XY ring of four spins with a uniform cavity mode

With Pauli matrices X, Y, Z, and no cut-off on the quanta, whose energy is the unit,
H = h + a†a + gV(a + a†), g = 0.2,
h = 0.5(X₁ + X₂ + X₃ + X₄) − 0.25(X₁X₂ + Y₁Y₂ + X₁X₄ + Y₁Y₄ + X₂X₃ + Y₂Y₃ + X₃X₄ + Y₃Y₄),
V = Z₁ + Z₂ + Z₃ + Z₄.
Enclose the lowest energy E.

Bounds are rounded outwards (lower ones down, upper ones up). Gaps come from the printed numbers.

h has the lowest level −3.0861. With |A|² = A†A, dropping |a + gV|² leaves h − 0.04V² ≥ −3.201, where
V² = 4 + 2(Z₁Z₂ + Z₁Z₃ + Z₁Z₄ + Z₂Z₃ + Z₂Z₄ + Z₃Z₄).
The bound ignores the commutators
C = [h, V] = −i(Y₁ + Y₂ + Y₃ + Y₄),
D = [V, C] = −2(X₁ + X₂ + X₃ + X₄),
C†C = 4 + 2(Y₁Y₂ + Y₁Y₃ + Y₁Y₄ + Y₂Y₃ + Y₂Y₄ + Y₃Y₄).

Eigenstates have ⟨[H, Va]⟩ = ⟨(C − V)a − gV²⟩ = 0. Adding cg times this and its adjoint turns the square into |a + g(1 − c)V − gcC|², and leaves h − g²[(1 + c²)V² − c(1 − c)D + c²C†C]. Its lowest level, a lower bound on E for any c, is at least −3.168 at c = 0.15, −3.164 at 0.2, −3.162 at 0.25, −3.164 at 0.3 and −3.177 at 0.4 (near the best of eleven values tried, 10 ms in all). For c = 0.25 the operator is
h − 0.0425V² + 0.0075D − 0.0025C†C = −0.18 + 0.485(X₁ + X₂ + X₃ + X₄) − 0.25(X₁X₂ + X₁X₄ + X₂X₃ + X₃X₄) − 0.255(Y₁Y₂ + Y₁Y₄ + Y₂Y₃ + Y₃Y₄) − 0.085(Z₁Z₂ + Z₁Z₃ + Z₁Z₄ + Z₂Z₃ + Z₂Z₄ + Z₃Z₄) − 0.005(Y₁Y₃ + Y₂Y₄).

The adiabatic bound works with the coordinate q = (a + a†)/2 instead. The zero-point energy of an oscillator of frequency κ gives a†a ≥ (1 − κ²)q² − (1 − κ)/2, and what is left can be minimized at each q. The lowest level of h + 0.4qV is concave in q, so it lies above its chords, and its slope is at most 1.6 in size. At q = 0, ±0.2, …, ±1 it is at least −3.087, −3.098, −3.133, −3.19, −3.27, −3.373. With κ = 0.7 the worst piece is −3.087 − 0.055q + 0.51q² − 0.15, at q ≈ 0.054, so E ≥ −3.239. A finer and wider grid gives −3.177 at κ = 0.82, and a coherent state at q = 0 gives E ≤ −3.086.

Ritz gives −3.1294 with 1 quantum, −3.13296 with 2 and −3.1332968 with 4. From below, E ≥ x if every 16×16 pivot Fₙ = h + n − x − (n + 1)g²VFₙ₊₁⁻¹V is positive, where a completed square shows Fₙ ≥ n/2 for large n. With that and Ritz at 15 quanta, E is in [−3.1332986, −3.1332985] (40 ms). Relative to the shift from h's level (≈ 0.0472) the gaps are 143% (square), 61% (commutator) and 93% (adiabatic).

uncertified means | h | V² | D | C†C
lowest level at c = 0 | −3.08 | 3.11 | 7.89 | 5.00
at c = 0.25 | −3.08 | 3.08 | 7.88 | 5.05
Ritz state, with ⟨a†a⟩ ≈ 0.024 | −3.05 | 2.93 | 7.73 | 5.55

As g varies, with the lower bounds on the left:
g | square | commutator (c) | adiabatic (κ) | E | coherent state
0.05 | −3.093 | −3.091 (0.25) | −3.092 (0.99) | [−3.089, −3.088] | −3.086
0.1 | −3.114 | −3.104 (0.25) | −3.107 (0.96) | [−3.098, −3.097] | −3.086
0.15 | −3.149 | −3.127 (0.25) | −3.137 (0.9) | [−3.112, −3.111] | −3.086
0.2 | −3.201 | −3.162 (0.25) | −3.177 (0.82) | [−3.134, −3.133] | −3.086
0.3 | −3.378 | −3.289 (0.25) | −3.289 (0.6) | [−3.212, −3.211] | −3.086
0.4 | −3.748 | −3.617 (0.2) | −3.671 (0.15) | [−3.431, −3.430] | −3.211